The size of the ground state of the Lennard-Jones (6,3) potential, from energies alone

In the continuum in three dimensions, H = −∇² + V(r) (ħ = 1, mass ½), with V(r) = 1000(1/r⁶ − 2/r³). Without its wavefunction, bound the ground state's kinetic energy ⟨T⟩, ⟨r²⟩, ⟨1/r⟩, the probability P of r < 1, and the polarizability α, defined by the second-order shift −½αF² under a potential Fz. Each gap is relative to the middle of its interval.

Bounds are rounded outwards (lower ones down, upper ones up), and the least transition energy Δ is rounded down. Gaps and other percentages come from the printed numbers.

Validated node counts give −908.09921 < E < −908.0992 for the ground state, and put the lowest p level above −906.19388. So every dipole transition costs at least Δ = 1.90532. The Thomas–Reiche–Kuhn sum Σ(Eₙ − E)|⟨n|z|0⟩|² = 1 then gives ⟨r²⟩ ≤ 3/Δ ≤ 1.5746 and ⟨T⟩ ≥ 3Δ/4 ≥ 1.4289 (Bertlmann–Martin).

For any f, the ground-state energy E(δ) of H + δf is concave in δ, with slope ⟨f⟩ at 0. So ⟨f⟩ lies between (E(δ) − E)/δ and (E − E(−δ))/δ, which need only lower bounds on E(±δ) and the upper bound on E. A numerical wavefunction was used to choose the size of δ, but any δ gives valid bounds.

For f = T, which changes the mass:
δ | E(δ) above | lower | E(−δ) above | upper | gap
0.1 | −903.764 | 43.3 | −912.673 | 45.8 | 5.6%
0.02 | −907.21424 | 44.24 | −908.99365 | 44.73 | 1.1%
0.004 | −907.92147 | 44.43 | −908.27733 | 44.54 | 0.25%

For f = r², H − δf is unbounded below, which gives no upper bound:
δ | E(δ) above | lower
5 | −902.74013 | 1.07181
1 | −907.02677 | 1.07243
0.2 | −907.88470 | 1.072500

For f = 1/r:
δ | E(δ) above | lower | E(−δ) above | upper | gap
5 | −903.23237 | 0.97336 | −912.96754 | 0.97367 | 0.032%
1 | −907.12572 | 0.973480 | −909.07275 | 0.973550 | 0.0072%
0.2 | −907.90451 | 0.97345 | −908.29391 | 0.97355 | 0.010%

For P, f is 1 inside r = 1 and 0 outside:
δ | E(δ) above | lower | E(−δ) above | upper | gap
20 | −901.4632 | 0.331 | −915.4084 | 0.366 | 10%
4 | −906.71938 | 0.3449 | −909.50598 | 0.3517 | 2.0%
0.8 | −907.82110 | 0.3476 | −908.37840 | 0.3490 | 0.40%

From ⟨T⟩ ≤ 44.54, Heisenberg's inequality gives ⟨r²⟩ ≥ 2.25/⟨T⟩ ≥ 0.050516, and its Coulomb version gives ⟨1/r⟩ ≤ √⟨T⟩ ≤ 6.6739. The first is exact for a Gaussian and the second for an exponential. At the uncertified true values, ⟨T⟩ ≈ 44.483, ⟨r²⟩ ≈ 1.0726 and ⟨1/r⟩ ≈ 0.97352, these two inequalities miss by 95% and 585%, while the sum rule misses ⟨r²⟩ by 47% and ⟨T⟩ by 97%.

Altogether 1.0725 ≤ ⟨r²⟩ ≤ 1.5746. Since α = 2Σ|⟨n|z|0⟩|²/(Eₙ − E), Cauchy–Schwarz with the sum rule gives α ≥ ⟨r²⟩²/4.5 ≥ 0.25 (Kirkwood), and replacing each denominator by Δ gives α ≤ 2⟨r²⟩/(3Δ) ≤ 0.56.

The same steps for other parameters, each with its own small δ:
- V = 30(1/r⁶ − 2/r³) has Δ = 1.458 and 1.093 ≤ ⟨T⟩ ≤ 5.504, so 0.4087 ≤ ⟨r²⟩ ≤ 2.058, which miss the uncertified 1.5749 by 74% and 31%. Concavity gives ⟨r²⟩ ≥ 1.574, so 0.550 ≤ α ≤ 0.942.
- V = 150(1/r⁶ − 2/r³) has Δ = 1.7563 and 1.317 ≤ ⟨T⟩ ≤ 15.52, so 0.1449 ≤ ⟨r²⟩ ≤ 1.709, which miss the uncertified 1.2065 by 88% and 42%. Concavity gives ⟨r²⟩ ≥ 1.206, so 0.323 ≤ α ≤ 0.649.